The Ising ferromagnet in a field on a three-dimensional net with coordination 6, from its Lee–Yang zeros

The infinite net has sites A and B in each cell (r₁,r₂,r₃). The bonds are A–A(0,0,1), A–B, A–B(1,0,0), A–B(0,−1,0), A–B(0,0,−1), B–B(0,0,1) and their translates, where a bare letter means cell 0. Relative to all spins up, each bond of unlike spins has weight u = e^(−2βJ) = 3/5, and each down spin z = e^(−2βh) = 1/4. Bound p = lim (ln Z)/N per site.

Bounds are rounded outwards (lower ones down, upper ones up), and the table's gaps come from the printed numbers.

By Lee and Yang all zeros lie at z = e^(iθ), so p is the mean of g(x) = ½ ln(9/16 + (1/4)x) over x = 2 − 2cos θ in [0, 4], and g's derivatives alternate in sign. The cluster expansion p = Σ bₖzᵏ gives cₖ = ⟨cos kθ⟩ = −k bₖ, and then ⟨x⟩ = 2 − 2c₁, ⟨x²⟩ = 6 − 8c₁ + 2c₂, and so on.

A cell has two sites of coordination 6, six bonds, two triangles and four four-rings. Expanding the density of down spins on Weitz's tree of self-avoiding walks gives:
b₁ = u⁶, so c₁ ≈ −0.04666
b₂ = 3u¹⁰ − (7/2)u¹², so c₂ ≈ −0.02104
b₃ = u¹² + 12u¹⁴ − 33u¹⁶ + (61/3)u¹⁸, so c₃ ≈ −0.01301
b₄ = u¹⁴ + 9u¹⁶ + 43u¹⁸ − (509/2)u²⁰ + 348u²² − (587/4)u²⁴, so c₄ ≈ −0.009079
b₅ = u¹⁶ + 12u¹⁸ + 56u²⁰ + 65u²² − 1694u²⁴ + 4087u²⁶ − 3723u²⁸ + (5981/5)u³⁰, so c₅ ≈ −0.006634
b₆ = u¹⁸ + 17u²⁰ + 100u²² + (387/2)u²⁴ − 818u²⁶ − 9288u²⁸ + 39166u³⁰ − (118839/2)u³² + 40592u³⁴ − (63265/6)u³⁶, so c₆ ≈ −0.005046
The next cₖ are about −0.00395, −0.00317.

For k = 0, 1, …, the moments mₖ = ⟨xᵏ⟩ begin 1, 32708/15625, then about 6.33116, 21.1732, 74.2371, 267.548. The means of (4 − x)xᵏ begin 29792/15625, then about 2.04208, 4.15147, 10.4557, 29.4005. These means, and the rules and series below, use the unrounded cₖ.

A Gauss, Radau or Lobatto rule replaces the spectrum by a few weighted nodes with the same moments up to order K, fixing none, one or both ends of x's range as nodes. The others are the roots of a polynomial that is orthogonal under the weight which vanishes at those ends. The rule integrates a Hermite interpolant of g, whose remainder has one sign, so rules with a node at 0 give lower bounds and the others upper bounds.
K = 1: Lobatto gives 0.4767 g(0) + 0.5233 g(4) ≈ −0.1371 + 0.1168, so p ≥ −0.021.
   Gauss gives g(2.093), so p ≤ 0.042.
K = 2: Radau gives 0.3079 g(0) + 0.6921 g(3.024) ≈ −0.089 + 0.096, so p ≥ 0.007.
   Radau gives 0.65097 g(1.0710) + 0.3490 g(4) ≈ −0.0605 + 0.0779, so p ≤ 0.018.
K = 3: Lobatto gives 0.22555 g(0) + 0.51066 g(2.0330) + 0.26379 g(4) ≈ −0.06489 + 0.01745 + 0.05886, so p ≥ 0.0114.
   Gauss, from the roots of x² − 4.0632x + 2.1745, gives 0.4779 g(0.6341) + 0.5221 g(3.429) ≈ −0.07816 + 0.09149, so p ≤ 0.0134.
K = 4: Radau, from the roots of x² − 5.0373x + 5.1205, gives 0.17713 g(0) + 0.40203 g(1.4127) + 0.42084 g(3.6246) ≈ −0.05096 − 0.01771 + 0.08087, so p ≥ 0.01220.
   Radau, from the roots of x² − 3.0592x + 1.0991, gives 0.3755 g(0.4158) + 0.413403 g(2.64341) + 0.211097 g(4) ≈ −0.076187 + 0.041670 + 0.047105, so p ≤ 0.01259.

Gaps are relative to the last row's midpoint, p ≈ 0.0124.
K | p ≥ | p ≤ | gap/p
5 | 0.012359 | 0.012439 | 0.65%
6 | 0.012391 | 0.012409 | 0.15%
7 | 0.0123978 | 0.0124016 | 0.031%
8 | 0.01239931 | 0.01240014 | 0.0067%
These rules and 8 exact moments took 2 s. Up to K = 1 the lower rules don't beat the trivial p ≥ 0. The cluster expansion begins with about 0.011664 + 0.00065757 + 6.7748×10⁻⁵ + 8.8667×10⁻⁶ ≈ 0.01240. Over a range of z, until the bounds grow wide, K = 8 gives:
z | p ≥ | p ≤
1/10 | 0.004775 | 0.004776
1/4 | 0.012399 | 0.012401
1/2 | 0.02649 | 0.02691

The magnetization is M = ⟨(15/16)/(9/16 + (1/4)x)⟩. That function's derivatives have the opposite signs, so the K = 8 rules swap sides and give 0.973540 ≤ M ≤ 0.973556. Using only |cₖ| ≤ 1 beyond order 8 would leave a gap of 1.1×10⁻⁶ in p, 1.3 times the one in the row K = 8.